Which operators carry a lower bound: 4 electrons in 5 orbitals of the cation [CH+]=NC=C with its C1–N bond stretched to 1.50 Å

The cation C₃H₄N⁺ (SMILES [CH+]=NC=C, with its heavy atoms numbered from the left), with its C1–N bond stretched from 1.15 to 1.50 Å. It lies in the xy plane. Bond lengths in Å: N–C3 1.34; C3–C4 1.33. We keep 4 electrons in 5 localized RHF/6-31G orbitals, and freeze the other 24. Filled in the mean field: 1 = σ(C1–N), 2 = πz(C3–C4). Empty: 3 = π*(C1–N), 4 = σ*(C1–N), 5 = πz*(C1–N–C3).

Let a_p and b_p remove an up and a down electron from orbital p, and E_pq = a_p†a_q + b_p†b_q. Then H = Σ h_pq E_pq + ½ Σ (pq|rs) (E_pq E_rs − δ_qr E_ps) is defined by these rounded integrals, with h_pq = h_qp and (pq|rs) = (qp|rs) = (rs|pq). Any others are set to zero. That can drop small repulsion integrals, apart from their mean field, which we add to h. With that and the rounding, this H is only a model of the active space. Energies are in millihartree.
h11 = −2439, h22 = −1614, h33 = −1539, h44 = −1466, h55 = −1610, h14 = 150, h25 = 115, h34 = −1
(11|11) = 712, (11|22) = 269, (11|33) = 489, (11|44) = 689, (11|55) = 494, (22|22) = 428, (22|33) = 223, (22|44) = 263, (22|55) = 314, (33|33) = 528, (33|44) = 530, (33|55) = 419, (44|44) = 717, (44|55) = 511, (55|55) = 479
(12|12) = 5, (13|13) = 26, (14|14) = 178, (15|15) = 28, (23|23) = 2, (24|24) = 4, (25|25) = 62, (34|34) = 43, (35|35) = 16, (45|45) = 38
(11|14) = −56, (11|25) = −90, (22|14) = −49, (22|25) = 56, (33|14) = 46, (33|25) = −69, (44|14) = −25, (44|25) = −96, (55|14) = −52, (55|25) = −61
(12|15) = −9, (12|24) = −3, (12|45) = 7, (13|14) = −2, (13|34) = 15, (14|25) = 15, (15|24) = 5, (15|45) = −12, (23|35) = −5, (24|45) = −12

E₀ is the lowest energy of this finite-basis H for 4 electrons with total spin 0. ⟨H⟩ is linear in the moments γ_pq = ⟨E_pq⟩ and Γ(pq|rs) = ⟨E_pq E_rs⟩ − δ_qr γ_ps, the spin-free one- and two-electron reduced density matrices (RDMs). As H is real, we can take the state to be real, with γ_pq = γ_qp and Γ(pq|rs) = Γ(rs|pq) = Γ(qp|sr). Minimizing ⟨H⟩ over all values of the moments that meet a chosen set of necessary conditions is a semidefinite program, and gives a lower bound (the variational 2-RDM method, or bootstrap).

Our operators are the excitations E_pq, the triplet excitations M_pq = √6 b_p†a_q, the singlet pairs S_pq = b_q a_p + b_p a_q, the triplet pairs T_pq = √6 a_q a_p, the hole pairs S† and T†, and c_p = √2 a_p and c†. The square roots only clear fractions. Averaging a state over all directions of its spin leaves γ and Γ unchanged, so we always do so, for trial states too. Then γ and Γ determine the averages of our operators' products. Normal ordering gives
⟨E_pq†E_rs⟩ = δ_pr γ_qs + Γ(qp|rs)
⟨M_pq†M_rs⟩ = 3δ_pr γ_qs − Γ(qp|rs) − 2Γ(qs|rp)
⟨S_pq†S_rs⟩ = Γ(pr|qs) + Γ(ps|qr)
⟨T_pq†T_rs⟩ = Γ(pr|qs) − Γ(ps|qr)
For holes, add 2δ_pq w_rs + 2δ_rs w_pq − δ_ps w_rq − δ_rq w_ps to each Γ(pq|rs), where w = δ − γ.

The N-representability conditions that we impose are:
- Sum rules, two for the number of electrons and one for the total spin: R = Σ γ_pp − 4, R_pq = Σ_r Γ(pq|rr) − 3γ_pq and V_pq = Σ_r Γ(pr|rq) are zero.
- Box bounds: 0 ≤ γ_pp ≤ 2, 0 ≤ Γ(pp|qq) ≤ 4, and any other γ is within ±1 and Γ within ±2.
- ⟨A†A⟩ ≥ 0 for each single operator A above.
- The square O†O has ⟨O†O⟩ ≥ 0 for every real combination O of the operators in a chosen basis, so that their moment matrix ⟨A†B⟩ is positive semidefinite. It has a block for each type of operator, and the constant 1 counts as type E. Complete blocks give the P (S, T), Q (S†, T†) and G (E, M) conditions.

This H is small enough to diagonalize, so we do that first. To make a trial state, we take the main kets of the exact lowest state, and optimize and round their amplitudes. This trial state, which we don't normalize, gives an upper bound. In its kets, pq creates the singlet pair a_p†b_q† + a_q†b_p†, and pp creates a_p†b_p†.
ψ = 200|11 22⟩ − 18|22 44⟩ − 14|11 55⟩ − 4|11 25⟩ − 3|22 33⟩ − 3|22 55⟩ + |12 45⟩ − |14 25⟩ + |44 55⟩
Its energy is U ≈ −5921.889, and its correlation energy, counted from its first ket, is 22. The orbitals hold 1.98, 1.99, 0.00, 0.02 and 0.01 electrons. By the gap we mean U minus the lower bound, and by a gain or loss a rise or fall of the lower bound. We also use E₀ to judge our progress and decide when to stop.

We start with all 111 operators in the basis. The bound is then −5922.551, and the gap is 0.662. Adding the T1 and T2 conditions as well, ⟨O†O + OO†⟩ ≥ 0 for every cubic O, would leave 0.077. The question is which of our operators the bound needs, if we let the gap grow to a limit of about 4.0. Choices are made before rounding, and ties or very near ties are broken arbitrarily. Gains, losses and computed bounds follow from the rounded gaps, so a very small gain or loss shows as zero. Moments, matrix entries, weights and other diagnostics are each rounded from unrounded values, so they can disagree in the last digits, or show as zero when small. Numbers are computed in floating point unless they are called proved. Proved bounds are rounded outwards, and the windows between them come from the printed numbers, as do percentages. By the minimizer we mean the optimal moments, taken near their analytic centre if they aren't unique.

Leaving aside the smallest blocks:
block | operators | gap without it | gap with no other block
E | 26 | 7.96 | 29.47
M | 25 | 1.307 | 18.85
S | 15 | 1.552 | 554
S† | 15 | 1.259 | 616
T | 10 | 0.670 | 2703
T† | 10 | 0.662 | 2703

The dual solution is a certificate: it writes ⟨H⟩ as the bound plus nonnegative terms, such as weighted squares. A term's slack is its value in ψ, so the slacks add up to the gap and show where the bound, or ψ, falls short. In a tight certificate, an operator's square can therefore have a large weight only if the operator nearly annihilates ψ. A certificate's split into squares isn't unique, so squares that we quote in different places can come from different splits.

These are some of the certificate's main squares:
weight | operator | slack
388 | E14 − 0.12 E55 − 0.12 E22 + 0.27 + … | 0.04
207 | S11† + 0.09 S44† + 0.03 S22† + … | 0.04
123 | E25 + 0.7 E22 + 0.64 E55 − 1.08 + … | 0.09
72 | S55 + 0.18 S44 − 0.1 S14 + 0.07 S22 + … | 0.01
67 | S22† + 0.45 S25† + 0.07 S55† + … | 0.02
31 | S44 − 0.18 S34 + 0.09 S11 + … | 0.004
26 | M14 + 0.26 M25 − 0.23 M22 − 0.23 M44 + … | 0.03
The sum E22 + E55 counts the electrons in πz(C3–C4) and πz*(C1–N–C3) together, and that number fluctuates much less than its parts: its variance is 0.00089 in ψ, against 0.021 for E55 alone.
To see why S11† and S44† go together, note that S11†|22 44⟩ = S44†|11 22⟩. These kets have amplitudes −18 and 200 in ψ, so they cancel in S11† + 0.09 S44†. Its square averages to 0.0018 in ψ, against 0.034 for S11† alone.
The sum E22 + E55 counts the electrons in πz(C3–C4) and πz*(C1–N–C3) together, and that number fluctuates much less than its parts: its variance is 0.00089 in ψ, against 0.020 for E22 alone.

We first remove the whole of blocks T†, c and c†, which leaves a gap of 0.662. We then try removing each operator in turn, and drop E15, E23, E31, E32, E33, E34, E43, M12, M13, M15, M21, M23, M24, M31, M32, M33, M34, M35, M42, M43, M45, M51, M53, M54, S13, S15, S23, S24, S35, S12†, S13†, S14†, S15†, S23†, S24†, S35†, S45†, T12, T13, T15, T23, T24, T34, T35 and T45, which add little. That leaves a gap of 0.675. From here we remove one operator at a time. Removing an operator is like adding an infinite ε to its diagonal entry in the moment matrix. As ε grows, the bound falls at the rate Z, the operator's diagonal entry in the certificate's Gram matrix. But Z shrinks as other operators take over, at first over the range r = −Z/(dZ/dε). So Zr is a rough guide to the loss. It is usually too low, and far too low if the others can't take over fully. One extra solve gives Z and r for every operator, from the interior-point solver's Hessian on the central path at a barrier weight of gap/200. The first time, we try every removal by solving again. After that we try the four with the least Zr, five at random, and those that lost least when last tried. We take the one that loses least, and the tables show it with a random sample of the others that we tried.

Next we remove E51, which leaves a gap of 0.682.

With 45 operators left, the gap is 0.682. We try 12 removals, and show 7.
operator | Z | r | Zr | loss
1 | 183 | 0.00013 | 0.024 | 0.036
E35 | 0.38 | 0.014 | 0.005 | 0.498
E42 | 0.011 | 1.0 | 0.011 | 0.016
E44 | 7.6 | 0.0022 | 0.017 | 0.463
E53 | 10 | 0.00041 | 0.004 | 0.498
S14 | 42 | 0.00036 | 0.015 | 108.2
T25 | 6.8 | 0.00080 | 0.005 | 0.118
We remove E42, which moves an electron from πz(C3–C4) to σ*(C1–N).

With 44 operators left, the gap is 0.698. We try 11 removals, and show 5.
operator | Z | r | Zr | loss
1 | 186 | 0.00012 | 0.022 | 0.036
E24 | 2.9 | 0.0048 | 0.014 | 0.070
M44 | 22 | 0.00074 | 0.016 | 0.097
S34† | 0.0051 | 4.5 | 0.023 | 0.027
T25 | 6.8 | 0.00078 | 0.005 | 0.111
We remove S34†, which puts a singlet pair into π*(C1–N) and σ*(C1–N).

With 43 operators left, the gap is 0.725. We try 11 removals, and show 8.
operator | Z | r | Zr | loss
1 | 176 | 0.00014 | 0.025 | 0.042
E13 | 7.3 | 0.00067 | 0.005 | 8.00
E24 | 3.0 | 0.0049 | 0.015 | 0.071
E35 | 0.49 | 0.017 | 0.008 | 1.994
E53 | 10 | 0.00045 | 0.005 | 1.994
M22 | 18 | 0.0018 | 0.032 | 0.214
M44 | 16 | 0.0010 | 0.016 | 0.105
S25† | 26 | 0.00083 | 0.022 | 0.314
We remove the constant.
The new minimizer has Γ(13|22) = 0.011 (0.000 in ψ; coefficient 0 in ⟨H⟩). For A = E13, B = E22, C = E55 and D = 1,
⟨A†A⟩ = γ33 + Γ(13|31) = 0.0005
⟨A†B⟩ = Γ(13|22) = 0.0112, ⟨B†B⟩ = γ22 + Γ(22|22) = 3.9718
⟨A†C⟩ = Γ(13|55) = 0.0008, ⟨B†C⟩ = Γ(22|55) = 0.0017, ⟨C†C⟩ = γ55 + Γ(55|55) = 0.0253
⟨A†D⟩ = γ13 = 0.00492, ⟨B†D⟩ = γ22 = 1.9868, ⟨C†D⟩ = γ55 = 0.0133, ⟨D†D⟩ = 1
So O = A − 0.5B − 0.5C + D has ⟨O†O⟩ = −0.0016, against 0.00067 in ψ.

With 42 operators left, the gap is 0.767. We try 12 removals, and show 8.
operator | Z | r | Zr | loss
E13 | 7.4 | 0.00073 | 0.005 | 8.00
E22 | 26 | 0.042 | 1.1 | 100.7
E24 | 4.2 | 0.0038 | 0.016 | 0.082
E35 | 0.54 | 0.017 | 0.009 | 1.993
E53 | 10 | 0.00050 | 0.005 | 1.993
M22 | 17 | 0.0012 | 0.020 | 0.238
M44 | 21 | 0.0016 | 0.034 | 0.136
S55† | 0.37 | 0.69 | 0.26 | 1.078
We remove E24, which moves an electron from σ*(C1–N) to πz(C3–C4). That makes E22 matter more: its loss rises from 100.7 to 372.
The new minimizer has Γ(12|42) = 0.019 (0.000 in ψ; coefficient −6 in ⟨H⟩, counting every term with this moment), γ22 = 1.987, γ44 = 0.017, Γ(12|21) = −1.971 and Γ(24|42) = −0.015. For O = E24 − 0.7 E12,
⟨O†O⟩ = [γ44 + Γ(24|42)] + 0.49[γ22 + Γ(12|21)] − 1.4Γ(12|42) = 0.0020 + 0.0078 − 0.0266 = −0.0168, against 0.0085 in ψ.

With 41 operators left, the gap is 0.849. We try 12 removals, and show 9.
operator | Z | r | Zr | loss
E13 | 8.7 | 0.00069 | 0.006 | 8.00
E14 | 309 | 0.0049 | 1.5 | 162.4
E22 | 29 | 0.054 | 1.6 | 372
M22 | 15 | 0.0012 | 0.018 | 72.1
S11 | 0.65 | 0.62 | 0.40 | 1.131
S22 | 0.29 | 0.22 | 0.064 | 12.06
S25 | 5.7 | 0.0012 | 0.007 | 1.489
T14 | 47 | 0.00026 | 0.012 | 0.066
T25 | 5.0 | 0.0014 | 0.007 | 0.066
We remove T14, which takes a triplet pair from σ(C1–N) and σ*(C1–N).
The new minimizer has Γ(12|45) = −0.0034 (−0.0004 in ψ; coefficient 14 in ⟨H⟩) and Γ(15|42) = 0.0026 (0.0000 in ψ; coefficient 10 in ⟨H⟩). For A = T14 and B = T25,
⟨A†A⟩ = Γ(11|44) − Γ(14|41) = 0
⟨A†B⟩ = Γ(12|45) − Γ(15|42) = −0.0059, ⟨B†B⟩ = Γ(22|55) − Γ(25|52) = 0.001
So O = A + 0.9B has ⟨O†O⟩ = −0.010, against 0.0005 in ψ.

Next we remove T25, which leaves a gap of 0.915.

With 39 operators left, the gap is 0.915. We try 10 removals, and show 6.
operator | Z | r | Zr | loss
E12 | 3.0 | 0.0031 | 0.009 | 0.014
E13 | 8.1 | 0.00078 | 0.006 | 8.00
E21 | 6.7 | 0.0025 | 0.017 | 0.032
S25 | 5.8 | 0.0011 | 0.006 | 21.28
S34 | 77 | 0.0018 | 0.14 | 0.097
S55 | 54 | 0.0019 | 0.10 | 48.7
We remove E12, which moves an electron from πz(C3–C4) to σ(C1–N).
The new minimizer has Γ(35|54) = 0.010 (0.000 in ψ; coefficient 0 in ⟨H⟩) and Γ(12|54) = −0.012 (−0.005 in ψ; coefficient 14 in ⟨H⟩). For A = E45, B = E12 and C = E35,
⟨A†A⟩ = γ55 + Γ(45|54) = 0.0105
⟨A†B⟩ = Γ(12|54) = −0.0119, ⟨B†B⟩ = γ22 + Γ(12|21) = 0.015
⟨A†C⟩ = Γ(35|54) = 0.0098, ⟨B†C⟩ = Γ(12|53) = 0.001, ⟨C†C⟩ = γ55 + Γ(35|53) = 0.013
So O = A + 0.7B − 0.6C has ⟨O†O⟩ = −0.0067, against 0.017 in ψ.

With 38 operators left, the gap is 0.929. We try 12 removals, and show 6.
operator | Z | r | Zr | loss
E45 | 1.6 | 0.022 | 0.035 | 9.97
E53 | 18 | 0.00065 | 0.012 | 1.982
S12 | 0.071 | 1.1 | 0.078 | 0.155
S25 | 6.0 | 0.0011 | 0.007 | 21.34
S34 | 75 | 0.0018 | 0.14 | 0.100
S55† | 0.35 | 0.75 | 0.26 | 1.088
We remove S34, which takes a singlet pair from π*(C1–N) and σ*(C1–N).
The new minimizer has Γ(33|34) = −0.008 (0.000 in ψ; coefficient 0 in ⟨H⟩), Γ(33|33) = 0.001, Γ(33|44) = 0 and Γ(34|43) = 0. For O = S33 + S34,
⟨O†O⟩ = 2Γ(33|33) + [Γ(33|44) + Γ(34|43)] + 4Γ(33|34) = 0.002 + 0.000 − 0.032 = −0.030, against 0.0009 in ψ.

With 37 operators left, the gap is 1.029. We try 12 removals, and show 8.
operator | Z | r | Zr | loss
E35 | 1.2 | 0.018 | 0.022 | 1.98
E52 | 0.74 | 0.47 | 0.35 | 2.91
E53 | 11 | 0.00086 | 0.009 | 1.98
M11 | 96 | 0.0043 | 0.41 | 264.3
M25 | 20 | 0.0011 | 0.022 | 0.630
S12 | 0.073 | 1.2 | 0.088 | 0.164
S25 | 7.0 | 0.0010 | 0.007 | 21.30
S45 | 50 | 0.0090 | 0.45 | 0.164
We remove S12, which takes a singlet pair from σ(C1–N) and πz(C3–C4).
The new minimizer has Γ(15|24) = −0.04 (0.00 in ψ; coefficient 10 in ⟨H⟩) and Γ(14|25) = −0.048 (−0.030 in ψ; coefficient 30 in ⟨H⟩). For A = S45 and B = S12,
⟨A†A⟩ = Γ(44|55) + Γ(45|54) = 0.0005
⟨A†B⟩ = Γ(14|25) + Γ(15|24) = −0.085, ⟨B†B⟩ = Γ(11|22) + Γ(12|21) = 1.97
So O = A + 0.04B has ⟨O†O⟩ = −0.0031, against 0.0013 in ψ.

Next we remove S45, which leaves a gap of 1.193.

With 35 operators left, the gap is 1.193. We try 12 removals, and show 7.
operator | Z | r | Zr | loss
E35 | 1.3 | 0.018 | 0.023 | 1.98
E44 | 34 | 0.013 | 0.44 | 94.7
M25 | 36 | 0.0018 | 0.065 | 0.772
M55 | 50 | 0.0022 | 0.11 | 108.0
S25 | 8.7 | 0.0010 | 0.009 | 21.30
S25† | 35 | 0.0027 | 0.095 | 0.334
S33† | 0.093 | 5.0 | 0.47 | 0.387
We remove S25†, which puts a singlet pair into πz(C3–C4) and πz*(C1–N–C3).
The new minimizer has Γ(12|15) = 0.032 (−0.001 in ψ; coefficient −18 in ⟨H⟩), γ11 = 1.981, γ22 = 1.985, γ55 = 0.016, Γ(11|11) = 1.981, Γ(22|55) = 0.004 and Γ(25|52) = 0.001. For O = S25† − 0.8 S11†,
⟨O†O⟩ = [2 − γ22 − γ55 + Γ(22|55) + Γ(25|52)] + 0.64[4 − 4γ11 + 2Γ(11|11)] − 3.2Γ(12|15) = 0.004 + 0.024 − 0.102 = −0.074, against 0.026 in ψ.

With 34 operators left, the gap is 1.527. We try 14 removals, and show 7.
operator | Z | r | Zr | loss
E54 | 4.7 | 0.0060 | 0.028 | 2.00
M44 | 23 | 0.0016 | 0.037 | 28.05
M52 | 0.41 | 2.0 | 0.82 | 1.60
S22 | 0.045 | 2.0 | 0.090 | 12.09
S33 | 75 | 0.0088 | 0.66 | 160.9
S33† | 0.089 | 4.3 | 0.38 | 0.398
S55† | 0.59 | 1.4 | 0.83 | 1.280
We remove S33†, which puts a singlet pair into π*(C1–N).
The new minimizer has Γ(13|13) = −0.07 (−0.03 in ψ; coefficient 26 in ⟨H⟩) and Γ(15|15) = −0.062 (−0.030 in ψ; coefficient 28 in ⟨H⟩). For A = S11†, B = S44†, C = S33† and D = S55†,
⟨A†A⟩ = 4 − 4γ11 + 2Γ(11|11) = 0.0362
⟨A†B⟩ = 2Γ(14|14) = −0.358, ⟨B†B⟩ = 4 − 4γ44 + 2Γ(44|44) = 3.96
⟨A†C⟩ = 2Γ(13|13) = −0.132, ⟨B†C⟩ = 2Γ(34|34) = 0.01, ⟨C†C⟩ = 4 − 4γ33 + 2Γ(33|33) = 3.99
⟨A†D⟩ = 2Γ(15|15) = −0.125, ⟨B†D⟩ = 2Γ(45|45) = 0.01, ⟨C†D⟩ = 2Γ(35|35) = 0.00, ⟨D†D⟩ = 4 − 4γ55 + 2Γ(55|55) = 3.97
So O = A + 0.1B + 0.03C + 0.03D has ⟨O†O⟩ = −0.0039, against 0.0024 in ψ.

With 33 operators left, the gap is 1.925. We try 11 removals, and show 9.
operator | Z | r | Zr | loss
E11 | 45 | 0.043 | 1.9 | 217.5
E35 | 1.4 | 0.020 | 0.028 | 1.96
E53 | 4.5 | 0.0039 | 0.018 | 1.96
E54 | 3.2 | 0.0067 | 0.021 | 1.97
M52 | 0.47 | 2.8 | 1.3 | 2.06
S33 | 125 | 0.031 | 3.9 | 221.1
S11† | 113 | 0.016 | 1.8 | 4.48
S44† | 0.94 | 1.1 | 1.0 | 1.013
S55† | 0.53 | 1.6 | 0.85 | 1.18
We remove S44†, which puts a singlet pair into σ*(C1–N).
The new minimizer has Γ(15|15) = −0.13 (−0.03 in ψ; coefficient 28 in ⟨H⟩) and Γ(11|11) = 1.968 (1.983 in ψ). For A = S11†, B = S44† and C = S55†,
⟨A†A⟩ = 4 − 4γ11 + 2Γ(11|11) = 0.024
⟨A†B⟩ = 2Γ(14|14) = −0.35, ⟨B†B⟩ = 4 − 4γ44 + 2Γ(44|44) = 3.96
⟨A†C⟩ = 2Γ(15|15) = −0.27, ⟨B†C⟩ = 2Γ(45|45) = 0.02, ⟨C†C⟩ = 4 − 4γ55 + 2Γ(55|55) = 3.95
So O = A + 0.1B + 0.1C has ⟨O†O⟩ = −0.021, against 0.030 in ψ.

With 32 operators left, the gap is 2.938. We try 9 removals, and show 8.
operator | Z | r | Zr | loss
E22 | 95 | 0.12 | 11 | 376
E35 | 1.5 | 0.022 | 0.033 | 1.95
E53 | 4.6 | 0.0047 | 0.022 | 1.95
E54 | 1.7 | 0.013 | 0.022 | 1.95
M14 | 174 | 0.053 | 9.2 | 147.9
S22 | 0.27 | 2.1 | 0.57 | 25.24
S11† | 3.7 | 0.0067 | 0.025 | 4.63
S55† | 0.31 | 1.1 | 0.34 | 0.26
We remove S55†, which puts a singlet pair into πz*(C1–N–C3).
The new minimizer has Γ(22|22) = 1.961 (1.988 in ψ), Γ(12|12) = −0.011 (0.002 in ψ; coefficient 5 in ⟨H⟩), Γ(15|15) = −0.13 (−0.03 in ψ; coefficient 28 in ⟨H⟩), γ11 = 1.977, γ22 = 1.976, γ55 = 0.03, Γ(11|11) = 1.968, Γ(25|25) = −0.17 and Γ(55|55) = 0.02. For O = S22† + 0.8 S11† + 0.1 S55†,
⟨O†O⟩ = [4 − 4γ22 + 2Γ(22|22)] + 0.64[4 − 4γ11 + 2Γ(11|11)] + 0.01[4 − 4γ55 + 2Γ(55|55)] + 3.2Γ(12|12) + 0.4Γ(25|25) + 0.32Γ(15|15) = 0.018 + 0.018 + 0.039 − 0.035 − 0.068 − 0.042 = −0.070, against 0.022 in ψ.

Every removal that we try now would take the gap past our limit, so we stop. A check of all the removals shows that the cheapest, of E35, would raise it to 5.14. We end with these 31 operators, for which the bound is −5925.09 and the gap is 3.20:
Block E: all but the constant, E12, E15, E23, E24, E31, E32, E33, E34, E42, E43 and E51
Block M: M11, M14, M22, M25, M41, M44, M52, M55
Block S: S11, S14, S22, S25, S33, S44, S55
Block S†: S11†, S22†

Losses don't add. Two operators that can stand in for each other lose more together than the sum, and two that need each other lose less. We try a random 40 of the 276 pairs that share an orbital or a block. These are the three that lose most relative to the sum, the two that lose least, and one more at random:
A | B | without A | without B | without both
E11 | E54 | 235.3 | 1.95 | 237.5
E25 | E52 | 12.72 | 4.43 | 146.4
E41 | E52 | 13.19 | 4.43 | 61.8
M11 | M14 | 264.6 | 151.0 | 282.6
M41 | M52 | 6.86 | 4.76 | 30.2
S11 | S55 | 141.1 | 103.0 | 190.1

For a proof in whole numbers, we take the conditions that we chose, and leave out operators or split blocks wherever that loses little. We then search for whole numbers near their sum-of-squares certificate for 40⟨H⟩, by lattice reduction and simulated annealing, having found nothing good enough for 10⟨H⟩ or 20⟨H⟩. Each Gram matrix Z below is given by its lower triangle. It is positive semidefinite, since in Gaussian elimination every pivot is positive, and so Σ Z_AB ⟨A†B⟩ ≥ 0.

E14: 17146
E22: −3191 4492
E11: 3140 −4440 4389
E44: 2328 −4052 4002 3726
E13: −80 0 0 0 3603
E55: −3116 2719 −2686 −2408 0 1746
E25: 418 844 −821 −967 0 431 860
E41: 1606 −249 245 169 −80 −264 58 153
E52: 442 −61 61 27 0 −69 67 42 16
Pivots: 17146, 3898, 0.38, 17, 3602, 4.2, 32, 0.12, 0.21

E53: 163
E45: −21 136
E21: 0 80 79
E35: −34 −40 0 64
E54: 40 −40 0 21 45
Pivots: 163, 133, 31, 19, 12

M14: 6141
M44: 1134 5562
M55: 570 2209 4021
M25: −150 180 −1387 3400
M11: 2852 3536 1193 145 3056
M22: 385 2726 1488 −1662 1665 2324
M41: −534 −115 −30 −20 −259 −25 47
M52: −80 −40 177 −267 −65 111 10 25
Pivots: 6141, 5353, 3141, 2715, 19, 14, 0.02, 0.08

S33: 6104
S14: 300 2954
S55: 177 −240 2676
S44: 430 −1440 400 1487
S25: −100 200 −1736 −240 1224
S11: 260 −143 280 176 −180 49
S22: 20 −60 186 40 −118 21 14
Pivots: 6104, 2939, 2650, 704, 95, 0.09, 0.11

S22†: 63
S11†: 29 28
Pivots: 63, 15

Single squares, with |O|² = O†O: 1222|T23|²
Sum rules: −59152 R + 17407 R11 + 3680 R14 + 5563 R22 − 5520 R25 + 2074 R33 + 18513 R44 + 10111 R55 + 1458 V11 + 1200 V14 + 5323 V22 − 400 V25 − 4021 V33 + 5741 V44 + 4434 V55
Subtract the averages of all these from 40⟨H⟩. For example, these coefficients of 40⟨H⟩ split as follows:
γ25: 9200 = 1550 (E) − 8910 (M) + 16560 (sum rules)
Γ(11|25): −7200 = −1520 (E) − 160 (M) − 5520 (sum rules)
Γ(12|21): 200 = 79 (E) − 6660 (M) + 6781 (sum rules)
Γ(14|14): 7120 = 3212 (E) + 3204 (M) + 704 (S)
Γ(14|25): 1200 = 1000 (E) + 200 (M)
Γ(15|15): 1120 = 1120 (S)
Γ(22|25): 4480 = 1566 (E) + 9306 (M) − 472 (S) − 5920 (sum rules)
Γ(25|25): 2480 = 134 (E) + 1602 (M) + 744 (S)
The remainder is −236972 − 5γ11 − 22γ22 + 48γ33 + 25γ44 + 16γ55 + 79Γ(11|33) + 130Γ(11|44) + 61Γ(22|33) + 50Γ(22|55) + 299Γ(33|33) + 613Γ(33|44) + 4575Γ(33|55) + 72Γ(44|44) + 1050Γ(44|55), which by the box bounds is at least −237026.
So E₀ ≥ −237026/40. The computed bound was −5925.09, so this shorter proof gives up 0.56.

With the trial state, we have proved −5925.65 ≤ E₀ ≤ −5921.88, a window of 3.77, or 17% of ψ's correlation energy. Our earlier diagonalization gave E₀ ≈ −5921.96, so the lower bound is off by 3.69 and the upper by 0.08.